Quantum Max Cut on a polyhedron of 16 triangles and 1 hexagon, with weights

On 12 qubits, hᵢⱼ = (1 − SWAPᵢⱼ)/2 projects on a singlet. Bound the top eigenvalue λ of Σ w hᵢⱼ over the 27 edges:
w = 3 on 2–7, 2–11, 6–7, 6–8, 8–12, 11–12
w = 2 on 1–2, 1–11, 2–3, 3–7, 4–6, 4–7, 5–6, 5–8, 7–8, 7–11, 8–9, 8–11, 9–12, 10–11, 10–12
w = 1 on 1–3, 1–10, 3–4, 4–5, 5–9, 9–10

Bounds are rounded outwards (lower ones down, upper ones up). Percentages come from the printed bounds, and the share of λ that the matching achieves is rounded down.

Any state's score bounds λ from below. A maximum cut, {1,3,5,6,7,9,11,12} | {2,4,8,10}, misses 1–3, 1–11, 3–7, 5–6, 5–9, 6–7, 7–11, 9–12, 11–12, and scores 36/2 as a product state. Singlets on the matching 1–3, 2–11, 4–7, 5–9, 6–8, 10–12 leave 1/4 on the other edges, and score 12 + 42/4 = 22.5.

From above, a star of d edges has Σh ≤ (d+1)/2, so the positive parts of 2⟨h⟩ − 1 form a fractional matching. Its dual, yᵢ + yⱼ ≥ w with y = 3/2 on {2,6,7,8,11,12} and 1/2 on {1,3,4,5,9,10}, gives λ ≤ (54 + 12)/2 = 33.

Squares of Hermitian operators are nonnegative, and expand by h² = h and {hᵢⱼ, hᵢₖ} = (hᵢⱼ + hᵢₖ − hⱼₖ)/2. Images are under the 6 symmetries generated by (1 3)(4 10)(5 9)(6 12)(7 11) and (1 4 9)(2 6 12)(3 5 10)(7 8 11).
  (3 − 2(h₁,₂ + h₁,₃ + h₂,₃))² = 9 − 6(h₁,₂ + h₁,₃ + h₂,₃), weight 1, 3 images
  (3 − 2(h₁,₂ + h₁,₁₁ + h₂,₁₁))² = 9 − 6(h₁,₂ + h₁,₁₁ + h₂,₁₁), weight 1, 6 images
  (3 − 2(h₁,₁₀ + h₁,₁₁ + h₁₀,₁₁))² = 9 − 6(h₁,₁₀ + h₁,₁₁ + h₁₀,₁₁), weight 1, 3 images
  (3 − 2(h₂,₇ + h₂,₁₁ + h₇,₁₁))² = 9 − 6(h₂,₇ + h₂,₁₁ + h₇,₁₁), weight 2, 3 images
The weighted sum is ≥ 0, with constant 3×9 + 6×9 + 3×9 + 3×2×9 = 162. Each coefficient of −h should reach 6w:
  1–2, 2–3, 4–6, 5–6, 9–12, 10–12: 2×6 = 12
  1–3, 4–5, 9–10: 6
  1–10, 3–4, 5–9: 6
  1–11, 3–7, 4–7, 5–8, 8–9, 10–11: 2×6 = 12
  2–7, 2–11, 6–7, 6–8, 8–12, 11–12: 6 + 2×6 = 18
  7–8, 7–11, 8–11: 2×6 = 12
So λ ≤ 162/6 = 27.

Diagonalization certifies 25.2493 ≤ λ ≤ 25.2494. Measured from the lower end, the stars are 31% off and these squares 6.9%. At level k of a hierarchy, a semidefinite program finds the best sum of squares of degree-k polynomials in Paulis or swaps:
  Pauli level 1 (14 moments): λ ≤ 33.7501, 34% off
  swap level 1 (279 moments): λ ≤ 25.9559, 2.8% off
  Pauli level 2 (279 moments, 0.3 s): λ ≤ 25.6234, 1.5% off

Uncertified ⟨h⟩ at swap level 1 (in brackets, the top eigenstate), for one edge of each symmetry class: 0.47 (0.53) on 1–2, 0.54 (0.38) on 1–3, 0.58 (0.59) on 1–10, 0.43 (0.43) on 1–11, 0.55 (0.48) on 2–7, 0.33 (0.39) on 7–8.

Total spin 6 scores 0. For each lower total spin S, the top eigenvalue, and its bound from swap level 1 with ⟨hS²⟩ = S(S+1)⟨h⟩ imposed:
  S = 5, irrep [11,1], dimension 12 − 1 = 11: x/2 ≈ 8.852, where x⁴ − 38x³ + 482x² − 2386x + 3789 = 0; bound 9.066
  S = 4, irrep [10,2], dimension 66 − 12 = 54: 15.695; bound 16.151
  S = 3, irrep [9,3], dimension 220 − 66 = 154: 20.100; bound 20.976
  S = 2, irrep [8,4], dimension 495 − 220 = 275: 22.490; bound 23.643
  S = 1, irrep [7,5], dimension 792 − 495 = 297: 24.260; bound 25.222
  S = 0, irrep [6,6], dimension 924 − 792 = 132: 25.249; bound 25.945
Only S = 0 has a bound reaching λ.

By the printed squares alone, the matching achieves 22.5/27 ≥ 83.3% of λ.